The mixture A₃B₂C₂ in a three-dimensional trap, with Gaussian forces

Three bosons A of mass 1, two bosons B of mass 1 and two bosons C of mass 1 move in ℝ³, each with p²/2m + ½mx² (ħ = ω = 1). A pair at distance r has V = 0 for AA, V = −0.4 exp(−r²) for AB, V = −0.6 exp(−r²) for AC, V = 0.2 exp(−r²) for BB, V = 0.8 exp(−r²) for BC and V = 0 for CC. E is the ground-state energy.

Bounds, including those on the pairs' levels, are rounded outwards (lower ones down, upper ones up). The gap and percentages come from the printed numbers.

The total mass is 3 + 2 + 2 = 7. Post's identity makes H − 3/2 a sum of pair terms ½wp² + ½kr² + V, with k = mm′/7 and w = (m + m′)²/(7mm′). Bazley's projection certifies their levels.
pair | number | k | w | √(wk) | first order | level ≥
AA | 3 | 1/7 | 4/7 | 0.2857 | 0.4286 + 0 | 0.4285
AB | 6 | 1/7 | 4/7 | 0.2857 | 0.4286 − 0.0770 | 0.3410
AC | 6 | 1/7 | 4/7 | 0.2857 | 0.4286 − 0.1155 | 0.2888
BB | 1 | 1/7 | 4/7 | 0.2857 | 0.4286 + 0.0385 | 0.4646
BC | 4 | 1/7 | 4/7 | 0.2857 | 0.4286 + 0.1540 | 0.5485
CC | 1 | 1/7 | 4/7 | 0.2857 | 0.4286 + 0 | 0.4285
So E ≥ 1.5 + 3 × 0.4285 + 6 × 0.3410 + 6 × 0.2888 + 0.4646 + 4 × 0.5485 + 0.4285 = 9.6514.

The internal kinetic energy of A₃, B₂ and C₂ can be reshared, since any normalized mix of pᵢ − P/N, pⱼ − P′/N′ and two species' relative momentum is conjugate to r, with P and P′ their total momenta. A share s from N bosons of total mass M gives like pairs w = 4s/M, and n unlike pairs √w = Σ√(s(N − 1)²/Mn) + √((M + M′)²/7MM′n). A gives 0.32 (was 3/7) to AA, 0.31 (was 2/7) to AB and 0.37 (was 2/7) to AC; B gives 0.61 (was 3/7) to AB, 0.23 (was 2/7) to BB and 0.16 (was 2/7) to BC; C gives 0.62 (was 3/7) to AC, 0.14 (was 2/7) to BC and 0.24 (was 2/7) to CC (0.59 s to optimize).
pair | w, rounded down | √(wk) | first order | level ≥
AA | 0.32 × 4/3 ≥ 0.42666 | 0.24688 | 0.3703 + 0 | 0.3703
AB | [√(0.31 × 2/9) + √(0.61 × 1/12) + √(25/252)]² ≥ 0.64464 | 0.30347 | 0.4552 − 0.0724 | 0.3734
AC | [√(0.37 × 2/9) + √(0.62 × 1/12) + √(25/252)]² ≥ 0.68727 | 0.3133 | 0.4700 − 0.1051 | 0.3447
BB | 0.23 × 2 ≥ 0.46000 | 0.2563 | 0.3845 + 0.0428 | 0.4243
BC | [√(0.16 × 1/8) + √(0.14 × 1/8) + √(1/7)]² ≥ 0.42467 | 0.2463 | 0.3695 + 0.1779 | 0.5025
CC | 0.24 × 2 ≥ 0.48000 | 0.26186 | 0.3928 + 0 | 0.3927
Now E ≥ 1.5 + 3 × 0.3703 + 6 × 0.3734 + 6 × 0.3447 + 0.4243 + 4 × 0.5025 + 0.3927 = 9.7465.

From above take exp(−½Σar²), with a = 0.14 for AA, 0.17 for AB, 0.18 for AC, 0.13 for BB, 0.097 for BC and 0.15 for CC. A pair has ⟨r²⟩ = (3/2)R and ⟨exp(−r²)⟩ = (1 + R)^(−3/2), where R is its resistance in a network of conductances a. Modes within A have stiffness 3 × 0.14 + 2 × 0.17 + 2 × 0.18 = 1.12, within B have stiffness 3 × 0.17 + 2 × 0.13 + 2 × 0.097 = 0.964 and within C have stiffness 3 × 0.18 + 2 × 0.097 + 2 × 0.15 = 1.034. Energies are rounded up.
pair | R | (3/4)a(1/m + 1/m′) | (3/4)kR | ⟨V⟩ | all such pairs
AA | 2/1.12 ≈ 1.7857 | 0.21000 | 0.19133 | 0 | 1.20399
AB | (2/3)/1.12 + (1/2)/0.964 + 1/1.305 ≈ 1.880 | 0.25500 | 0.20143 | −0.08184 | 2.24754
AC | (2/3)/1.12 + (1/2)/1.034 + 1/1.3611 ≈ 1.8135 | 0.27000 | 0.19431 | −0.12713 | 2.02308
BB | 2/0.964 ≈ 2.0747 | 0.19500 | 0.22229 | 0.03710 | 0.45439
BC | (1/2)/0.964 + (1/2)/1.034 + 1/0.9126 ≈ 2.098 | 0.14550 | 0.22479 | 0.14672 | 2.06804
CC | 2/1.034 ≈ 1.9342 | 0.22500 | 0.20724 | 0 | 0.43224
With the centre of mass, E ≤ 9.9293.

So 9.7465 ≤ E ≤ 9.9293. The gap 0.1828 is 9.7% of the trial state's Σ|⟨V⟩| = 1.88, and resharing closed 34% of Post's. Gaussians of the unrounded widths overshoot the reshared levels by totals of 0.0007 for AA, 0.0202 for AB, 0.0402 for AC, 0.0014 for BB, 0.0833 for BC and 0.0007 for CC, leaving 0.0363 for the trial state's extra kinetic energy and rounding. Attraction wins, as E is below the free 10.5.

Changing only AB gives:
V for AB | A's share to AB | Post | reshared | upper
0.4 exp(−r²) | 0.18 | 10.583 | 10.674 | 10.829
−0.2 exp(−r²) | 0.27 | 9.930 | 10.010 | 10.170
−0.8 exp(−r²) | 0.39 | 8.989 | 9.157 | 9.412